One qubit and three modes with tilted, transverse and longitudinal coupling

With Pauli matrices X, Y, Z and untruncated oscillators a, b and c, in units of a's quantum,
H = a†a + 1.5b†b + 2c†c + (X + 0.5Z)(a + a†) + 0.5X(b + b†) + 0.8Z(c + c†).
Bound the ground energy E from below, by sums of squares and by constraints on the ground state's moments.

Bounds are rounded outwards (lower ones down, upper ones up). Gaps and percentages come from the printed numbers, unless stated otherwise.

H is real and commutes with Y(−1)^(a†a + b†b + c†c). A Ritz state with up to 14 quanta gives E ≤ −1.5345855, which is S ≈ 1.53 below the uncoupled level at 0. Dropping the squares A†A with A = X + 0.5Z + a, 1.5A†A with A = (1/3)X + b and 2A†A with A = 0.4Z + c leaves −521/300, so E ≥ −1.7367, a gap of 0.13 S.

Any other squares A†A may be dropped too, if what remains acts on the qubit alone. Letting A combine a, a†, b, b†, c, c† and qubit operators of the same symmetry gives no real gain. Further terms in A, the best pair first, with the runners-up in brackets:
iYa and iYa†: −1.5611, 87% closed (in their place, the pair with iYc would reach about −1.5713 and that with iYb −1.6829).
iYb and iYb†: −1.5527, 91% closed (in their place, the pair with iYc would reach about −1.5527).

Pruned and rounded, such a certificate is H = R + Σ Qᵢⱼvᵢ†vⱼ, with Q positive semidefinite and given by its lower triangle:
v = (X, Z, b, b†, c, c†, iYa, iYa†, iYb, iYb†),
Q = [0.329; −0.443, 1.171; 0.237, 0.066, 0.788; 0.029, −0.057, 0.001, 0.005; 0.096, 0.603, 0.011, −0.006, 1.958; −0.096, 0.197, 0.006, −0.011, 0, 0.042; −0.491, 0.945, −0.001, −0.057, 0, 0.187, 0.976; −0.009, 0.055, −0.057, −0.001, 0.187, 0, 0, 0.024; 0.01, 0.211, 0.194, 0, 0.001, 0.051, −0.005, −0.008, 0.704; −0.001, 0.023, 0, −0.001, 0.051, 0.001, 0.008, 0.005, −0.001, 0.003].
Expanding reproduces H's terms with oscillators, for example:
Xa: 0.945 + 0.055 = 1
Za: 0.491 + 0.009 = 0.5
Xb: 0.237 + 0.029 + 0.211 + 0.023 = 0.5
Zc: 0.603 + 0.197 = 0.8
a†a: 0.976 + 0.024 = 1
b†b: 0.788 + 0.005 + 0.704 + 0.003 = 1.5
c†c: 1.958 + 0.042 = 2
Zb: −0.01 + 0.001 + 0.066 − 0.057 = 0
Xc: 0.096 − 0.096 = 0
ab: 0.008 − 0.008 = 0
What remains is R = −1.574, so E ≥ −1.574. This short version closes 80% of the first gap.

Allowing every A that is linear in the oscillators is the same as minimizing ⟨H⟩ over moments of degree 2 with all ⟨A†A⟩ ≥ 0, and gives −1.5527. An eigenstate also has ⟨[H, O]⟩ = 0, which that optimum violates. Of the most violated cases, these four gain most, with shares from unrounded bounds:
[H, Xa] = −1 + 0.5iY − Xa + i(Ya² + Ya†a) + 1.6i(Yac + Yc†a) has the mean 0.082. Imposed alone, it closes 12% of what is left.
[H, Za] = −0.5 − iY − Za − 2i(Ya² + Ya†a) − i(Yab + Yb†a) has the mean 0.044. Imposed alone, it closes 2.0% of what is left.
[H, Xb] = −0.5 − 1.5Xb + i(Yab + Ya†b) + 1.6i(Ybc + Yc†b) has the mean 0.030. Imposed alone, it closes 1.3% of what is left.
[H, Zc] = −0.8 − 2Zc − 2i(Yac + Ya†c) − i(Ybc + Yb†c) has the mean 0.034. Imposed alone, it closes under 1% of what is left.
A ground state has ⟨O†[H, O]⟩ ≥ 0 as well, since O cannot lower its energy. The cases that limit the fourth moments are
O = a²: ⟨2Xa†²a + Za†²a + 2a†²a²⟩ ≤ 0.
O = ab: ⟨0.5(Xa†b†a + Za†b†b) + Xa†b†b + 2.5a†b†ab⟩ ≤ 0.
O = ac: ⟨0.8Za†c†a + Xa†c†c + 0.5Za†c†c + 3a†c†ac⟩ ≤ 0.
O = b²: ⟨Xb†²b + 3b†²b²⟩ ≤ 0.
O = bc: ⟨0.8Zb†c†b + 0.5Xb†c†c + 3.5b†c†bc⟩ ≤ 0.
O = c²: ⟨1.6Zc†²c + 4c†²c²⟩ ≤ 0.

In the table O runs over the products whose commutator fits the degree, and ⟨Oᵢ†[H, Oⱼ]⟩ is a positive matrix.
constraints | moments | lower bound | gap/S | time
degree 2: squares | 27 | −1.5527 | 0.012 | 10 ms
and [H, O] | 27 | −1.5451 | 0.0069 | 20 ms
and O†[H, O] | 27 | −1.5451 | 0.0069 | 20 ms
degree 4: squares alone | 209 | −1.5527 | 0.012 | 0.1 s
and O†[H, O] for O = a², ab, ac, b², bc, c² | 209 | −1.5364 | 0.0012 | 0.1 s
and [H, O] | 209 | −1.53533 | 4.9e-4 | 0.1 s
and O†[H, O] | 209 | −1.5345894 | 2.5e-6 | 0.2 s
Squares of degree 4 alone gain nothing, as their quartic terms cannot cancel. The solver's residuals are bounded with the ground state's ‖aᵏψ‖ ≤ 1.5ᵏ, ‖bᵏψ‖ ≤ (1/3)ᵏ and ‖cᵏψ‖ ≤ 0.4ᵏ, which follow from taking those powers for O. Maximizing ⟨H⟩ under the last row's constraints gives E ≤ −1.534567 with no trial state.

With ⟨H⟩ held below the Ritz bound, the sixth row encloses these moments of the equal mixture of ground states:
moment | first row's optimum (uncertified) | proved
⟨Xa⟩ | −0.935 | [−0.937, −0.929]
⟨Za⟩ | −0.503 | [−0.507, −0.502]
⟨Xb⟩ | −0.270 | [−0.2644, −0.2636]
⟨Zc⟩ | −0.207 | [−0.188, −0.185]
⟨a²⟩ | 1.186 | [1.181, 1.191]
⟨a†a⟩ | 1.166 | [1.16, 1.19]
⟨b†b⟩ | 0.085 | [0.0825, 0.0833]
⟨c†c⟩ | 0.064 | [0.049, 0.052]